Casimir inequalities for a spin-(1, ½, ½) Heisenberg strip with three sites, one triangle and one square per cell

Each cell n ∈ ℤ has spins aₙ, bₙ and cₙ of lengths 1, ½ and ½ (ħ = 1), and

H = Σₙ [aₙ·bₙ + aₙ·aₙ₊₁ + aₙ·bₙ₊₁ + bₙ·cₙ + cₙ·cₙ₊₁ + cₙ·aₙ₊₂].

Bound the ground-state energy per cell, e, in exact rationals by adding angular momenta.

Bounds and percentage ranges are rounded outwards (lower ends down, upper ends up), but a fraction's decimal after ≈ is rounded to the nearest. The gap and percentages come from the printed bounds.

Averaged over n, let x = ⟨aₙ·bₙ⟩, y = ⟨aₙ·aₙ₊₁⟩, z = ⟨aₙ·bₙ₊₁⟩, u = ⟨bₙ·cₙ⟩, v = ⟨cₙ·cₙ₊₁⟩ and w = ⟨cₙ·aₙ₊₂⟩, so that e = x + y + z + u + v + w. A block here is two groups of spins, with one coupling inside each and one between them. The pairs in a group of total length A add up to [A(A + 1) − Σs(s + 1)]/2, and groups of lengths A ≥ B have a scalar product in [−B(A + 1), AB]. A block's lowest level is a linear inequality on the means, and a linear program combines these.

Single bonds give x ≥ −1, y ≥ −2, z ≥ −1, u ≥ −3/4, v ≥ −3/4 and w ≥ −1, so e ≥ −1 − 2 − 1 − 3/4 − 3/4 − 1 = −13/2 = −6.5.

Blocks of three spins:
- (a₁ + a₂ + b₂)² ≥ 3/4 (spin ½ or more) puts its three pairs' sum at or above (3/4 − 2×2 − 3/4)/2, so x + y + z ≥ −2 (the last optimum had −4).
- c₁·(b₁ + a₃) ≥ −½×(3/2 + 1), so u + w ≥ −5/4 (was −7/4).
- c₂·(c₁ + c₃) ≥ −½×(1 + 1), so v ≥ −1/2 (was −3/4).
Then e = (x + y + z) + (u + w) + v ≥ −2 − 5/4 − 1/2 = −15/4 = −3.75. An optimal point is x = 1/4, y = −3/2, z = −3/4, u = −1/2, v = −1/2, w = −3/4.

Blocks of four spins:
- c₁·(b₁ + c₂ + a₃) ≥ −½×(2 + 1), so u + v + w ≥ −3/2 (was −7/4).
Then e = (x + y + z) + (u + v + w) ≥ −2 − 3/2 = −7/2 = −3.5. An optimal point is x = −1/2, y = −3/2, z = 0, u = −3/4, v = −1/4, w = −1/2. Such blocks of five or six gain nothing in x, y, z, u, v and w alone.

All two-group blocks of up to six among nine consecutive spins (ordered a₁, b₁, c₁, a₂, …), with 24 unknowns, give e ≥ −3.1156 from 20 inequalities, a separate certificate that is not printed.

From above, take products of blocks in which two groups at full length are coupled to their least total spin. The projection theorem gives the moments, and a bond between blocks has their product. Periods of 1, 2 and 3 cells were searched.
- Single spins, repeated every two cells: point a₁, b₁, c₂ up and c₁, a₂, b₂ down. Then x = 1/2, y = −1, z = −1/2, u = −1/4, v = −1/4 and w = −1/2, so e ≤ −2.
- Pairs: nothing lower was found.
- Up to four spins, repeated every two cells: couple a₁ + c₂ (spin 3/2) with b₂ to total spin 1, pointing up, so that ⟨a₁·b₂⟩ = −5/6, ⟨b₂·c₂⟩ = −5/12, ⟨aᶻ₁⟩ = 5/6, ⟨cᶻ₂⟩ = 5/12 and ⟨bᶻ₂⟩ = −1/4; likewise a₂ + c₃ with b₃, pointing down. Then x = 5/24, y = −25/36, z = −5/6, u = −5/12, v = −25/144 and w = −25/72, so e ≤ −325/144 ≈ −2.2569.

Numerically, locally translation-invariant density matrices on 9 spins certify e ≥ −2.917 (0.4 s for the best cluster tried), and a matrix-product state of bond dimension 32 certifies e ≤ −2.760 (1 s). The gap between the rational bounds −3.1156 (from all two-group blocks) and −325/144 is 0.859, about 31% of |e| ≈ 2.760. By the numerical bounds, the rational lower bound's own error is 23 to 42% of that gap.

The matrix-product state has x = 0.351, y = −1.115, z = −0.732, u = −0.360, v = −0.284 and w = −0.620 (uncertified). Its excess over −7/2 is the sum of each inequality's slack times its multiplier:

inequality | slack | multiplier | product
x + y + z ≥ −2 | 0.504 | 1 | 0.504
u + v + w ≥ −3/2 | 0.236 | 1 | 0.236

These products, from the rounded means, add up to 0.740.

With coupling J on the w bonds, e = x + y + z + u + v + Jw. Keep to coupled pairs. Other blocks then matter too:
- c₂·(c₁ + b₂) ≥ −½×(1 + 1), so u + v ≥ −1.

J | optimal x, y, z, u, v, w | e ≥
0 to 1 | −1/2, −1, −1/2, −3/4, −1/4, −1/2 | −3 − (1/2)J
1 to 4 | −1, −1, 0, −1/4, −1/4, −1 | −5/2 − J